Twisting H₄³⁺

In shape I: Nucleus 1 (charge 1) is at (0,0,1.75); nucleus 2 (charge 1) is at (0,0,−1.75); nucleus 3 (charge 1) is at height z = 3.15, 2.1 from the z axis, at azimuth 0°; nucleus 4 (charge 1) is at height z = −3.15, 2.1 from the z axis, at azimuth 0°. They are held fixed. The last azimuths are increased by 60° in II, 120° in III and 180° in IV. An electron in ℝ³ has H = −½Δ − Σ Zᵢ/rᵢ in atomic units, Zᵢ being the 4 charges and rᵢ its distances to them. How do I, II, III and IV rank by the ground energy E, and by E + U with the nuclear repulsion U?

Bounds are rounded outwards (lower ones down, upper ones up). Differences and the percentage come from the printed bounds.

First, each one's point group, its repulsion, and the upper bound from an atomic orbital exp(−Zᵢrᵢ) on the best site:
I (C₂v): U = 2/√6.37 + 1/3.5 + 2/√28.42 + 1/6.3 is in [1.612034, 1.612035]. Site 1 feels the potential 1/2.52 + 1/3.5 + 1/5.33 ≈ 0.870, and gives E ≤ −1.35.
II (C₂): U = 2/√6.37 + 1/3.5 + 2/√28.42 + 1/√44.1 is in [1.603889, 1.603890]. Site 1 is as in I.
III (C₂): U = 2/√6.37 + 1/3.5 + 2/√28.42 + 1/√52.92 is in [1.590768, 1.590769]. Site 1 is as in I.
IV (C₂h): U = 2/√6.37 + 1/3.5 + 2/√28.42 + 1/√57.33 is in [1.585375, 1.585376]. Site 1 is as in I.

By Lieb's monotonicity theorem, E can't fall if none of the 6 distances shrinks.
E(I) ≤ E(II): going from one to the other stretches R₃₄ from 6.3 to 6.64.
E(II) ≤ E(III): going from one to the other stretches R₃₄ from 6.64 to 7.27.
E(III) ≤ E(IV): going from one to the other stretches R₃₄ from 7.27 to 7.57.

Write E = −k²/2. Relative to −½Δ + k²/2, each k/rᵢ has the eigenvalue 1/n on the nth shell of Sturmians (hydrogen orbitals with exponent k) about its site. Raising these to 1/(N+1) past shell N can only strengthen the attraction, and dropping them only weaken it, so finite matrices enclose E (Birman–Schwinger). The table has these enclosures, and how many of the 6 pairs they order.
N | I | II | III | IV | by E | by E+U | time
2 | [−2.07, −0.95] | [−2.07, −0.95] | [−2.07, −0.94] | [−2.07, −0.94] | 0 | 0 | 30 ms
4 | [−1.57, −1.28] | [−1.57, −1.28] | [−1.56, −1.26] | [−1.56, −1.26] | 0 | 0 | 30 ms
6 | [−1.484, −1.403] | [−1.481, −1.397] | [−1.477, −1.386] | [−1.475, −1.382] | 0 | 0 | 90 ms
8 | [−1.469, −1.437] | [−1.465, −1.432] | [−1.460, −1.425] | [−1.457, −1.422] | 0 | 0 | 0.2 s
12 | [−1.4606, −1.4505] | [−1.457, −1.446] | [−1.451, −1.440] | [−1.449, −1.437] | 1 | 2 | 2.9 s

N = 12 leaves open I/II, II/III, II/IV, III/IV in E + U. The ground state is invariant under its point group, and the same shells give a floor ρ under the second invariant level. So an invariant Gaussian trial function with variance σ² has Temple's E ≥ ⟨H⟩ − σ²/(ρ − ⟨H⟩).
I: 164 functions (2.4 s) give E ≤ ⟨H⟩ ≤ −1.4567098 and σ² ≤ 2.61×10⁻⁵; with ρ = −1.14, E(I) ≥ −1.4567098 − 2.61×10⁻⁵/0.3167098 ≥ −1.456793.
II: 226 functions (3.1 s) give E ≤ ⟨H⟩ ≤ −1.4530369 and σ² ≤ 1.94×10⁻⁵; with ρ = −1.14, E(II) ≥ −1.4530369 − 1.94×10⁻⁵/0.3130369 ≥ −1.453099.
III: 226 functions (3.0 s) give E ≤ ⟨H⟩ ≤ −1.4469624 and σ² ≤ 1.73×10⁻⁵; with ρ = −1.13, E(III) ≥ −1.4469624 − 1.73×10⁻⁵/0.3169624 ≥ −1.447017.
IV: 164 functions (2.4 s) give E ≤ ⟨H⟩ ≤ −1.4443885 and σ² ≤ 1.79×10⁻⁵; with ρ = −1.12, E(IV) ≥ −1.4443885 − 1.79×10⁻⁵/0.3243885 ≥ −1.444444.

With the best bounds above, the differences in E are II − I in [0.00361, 0.00376], III − II in [0.00601, 0.00614] and IV − III in [0.00251, 0.00263]. So I < II < III < IV. The widest enclosure is 0.68% of the least difference between I and IV, 0.0122658. The differences in E + U are III − IV in [0.00276, 0.00288], II − III in [0.00698, 0.00711] and I − II in [0.00438, 0.00454]. So IV < III < II < I.